Certified correlations of the spin-½ Heisenberg J₁–J₂ chain with ring exchange

Each site n ∈ ℤ has a spin Sₙ of length ½ (ħ = 1), and

H = Σₙ [Sₙ·Sₙ₊₁ + 0.5 Sₙ·Sₙ₊₂ + 0.1 R(Sₙ, Sₙ₊₁, Sₙ₊₃, Sₙ₊₂)],

where R is the cyclic permutation of four spins plus its inverse. Bound the mean of O = Sₙ·Sₙ₊₃, averaged over n, in every ground state, and then other correlations.

Bounds, including those on probabilities, are rounded outwards (lower ones down, upper ones up). Widths and probabilities come from the printed bounds.

The spectrum of O runs from −0.75 to 0.25. A matrix-product state of bond dimension χ = 48 has energy at most U = −0.3793 per site. A ground state of H is a trial state for H + tΣₙO, so if that operator's energy is at least L(t), then t⟨O⟩ ≥ L(t) − U.

For t = 0.25, that operator is the sum of the translates of

K = 0.27 S₁·S₂ + 0.23 S₂·S₃ + 0.23 S₃·S₄ + 0.27 S₄·S₅ + 0.07 S₁·S₃ + 0.36 S₂·S₄ + 0.07 S₃·S₅ + 0.05 R(S₁, S₂, S₄, S₃) + 0.05 R(S₂, S₃, S₅, S₄) + 0.125 S₁·S₄ + 0.125 S₂·S₅.

The sectors of K begin at −0.470 for total spin ½, −0.358 for 3/2 and 0.6375 for 5/2. So ⟨O⟩ ≥ (−0.470 + 0.3793)/0.25 ≥ −0.363.

For t = −0.25, take

K = 0.15 S₁·S₂ + 0.35 S₂·S₃ + 0.35 S₃·S₄ + 0.15 S₄·S₅ + 0.15 S₁·S₃ + 0.2 S₂·S₄ + 0.15 S₃·S₅ + 0.05 R(S₁, S₂, S₄, S₃) + 0.05 R(S₂, S₃, S₅, S₄) − 0.125 S₁·S₄ − 0.125 S₂·S₅.

The sectors of K begin at −0.3921 for total spin ½, −0.383 for 3/2 and 0.5125 for 5/2. So ⟨O⟩ ≤ (−0.393 + 0.3793)/(−0.25) ≤ 0.055.

Averaged over translations, any state's density matrix on S₁…S₉ has equal marginals on its first and last eight spins. Minimizing the energy over all such matrices, at round values of t picked with hindsight from the optimization below, gives:

t | L(t) | ⟨O⟩
−0.5 | −0.402 | ≤ 0.046
−0.2 | −0.3614 | ≤ −0.089
−0.1 | −0.3728 | ≤ −0.065
0.1 | −0.4028 | ≥ −0.235
0.2 | −0.4220 | ≥ −0.214
0.5 | −0.499 | ≥ −0.240

With t optimized for each side, and shown rounded, the interval closes as follows. Each row rests on separate certificates, which are not printed. Widths are fractions of the operator's spectral range.

cluster | L(0) | best t (lower, upper) | ⟨O⟩ | width | time
S₁…S₄ | −0.47501 | 1.426, −0.202 | −0.568 to 0.081 | 65% | 0.06 s
S₁…S₅ | −0.42501 | 0.305, −0.263 | −0.358 to 0.032 | 39% | 0.08 s
S₁…S₆ | −0.404 | 0.305, −0.214 | −0.358 to −0.074 | 28% | 0.1 s
S₁…S₇ | −0.392 | 0.308, −0.234 | −0.246 to −0.090 | 16% | 0.1 s
S₁…S₈ | −0.392 | 0.308, −0.237 | −0.246 to −0.090 | 16% | 0.2 s
S₁…S₉ | −0.3865 | 0.2165, −0.236 | −0.213 to −0.091 | 12% | 0.9 s

Without any U, S₁…S₉ allows −0.501 to 0.25; with U = −0.17499 (χ = 1), −0.463 to 0.25; with U = −0.369 (χ = 2), −0.251 to −0.049; with U = −0.37842 (χ = 4), −0.217 to −0.087.

The same method bounds other means. The last two columns, from the density matrix that gives L(0) and from the trial state, are uncertified.

operator | spectral range | proved on S₁…S₉ | width | at L(0) | trial state
Sₙ·Sₙ₊₁ | 1 | −0.452 to −0.308 | 14% | −0.450 | −0.440
Sₙ·Sₙ₊₂ | 1 | 0.038 to 0.210 | 17% | 0.176 | 0.163
R(Sₙ, Sₙ₊₁, Sₙ₊₃, Sₙ₊₂) | 4 | −0.904 to −0.070 | 21% | −0.245 | −0.204
Sₙ·Sₙ₊₃ | 1 | −0.213 to −0.091 | 12% | −0.149 | −0.121
Sₙ·Sₙ₊₄ | 1 | 0.045 to 0.166 | 12% | 0.112 | 0.084
Sₙ·Sₙ₊₅ | 1 | −0.227 to 0.037 | 26% | −0.127 | −0.080
Sₙ·Sₙ₊₆ | 1 | −0.091 to 0.166 | 26% | 0.112 | 0.060
Sₙ·Sₙ₊₇ | 1 | −0.214 to −0.004 | 21% | −0.149 | −0.054

These averages over n have consequences. The spins Sₙ and Sₙ₊₁ are entangled for at least some n, as −0.308 < −0.25, the limit for separable states, and form a singlet with mean probability 55.8 to 70.2%. The term 0.5 Sₙ·Sₙ₊₂ has a positive mean energy, at least 0.019. The signs of ⟨Sₙ·Sₙ₊₅⟩ and ⟨Sₙ·Sₙ₊₆⟩ stay open.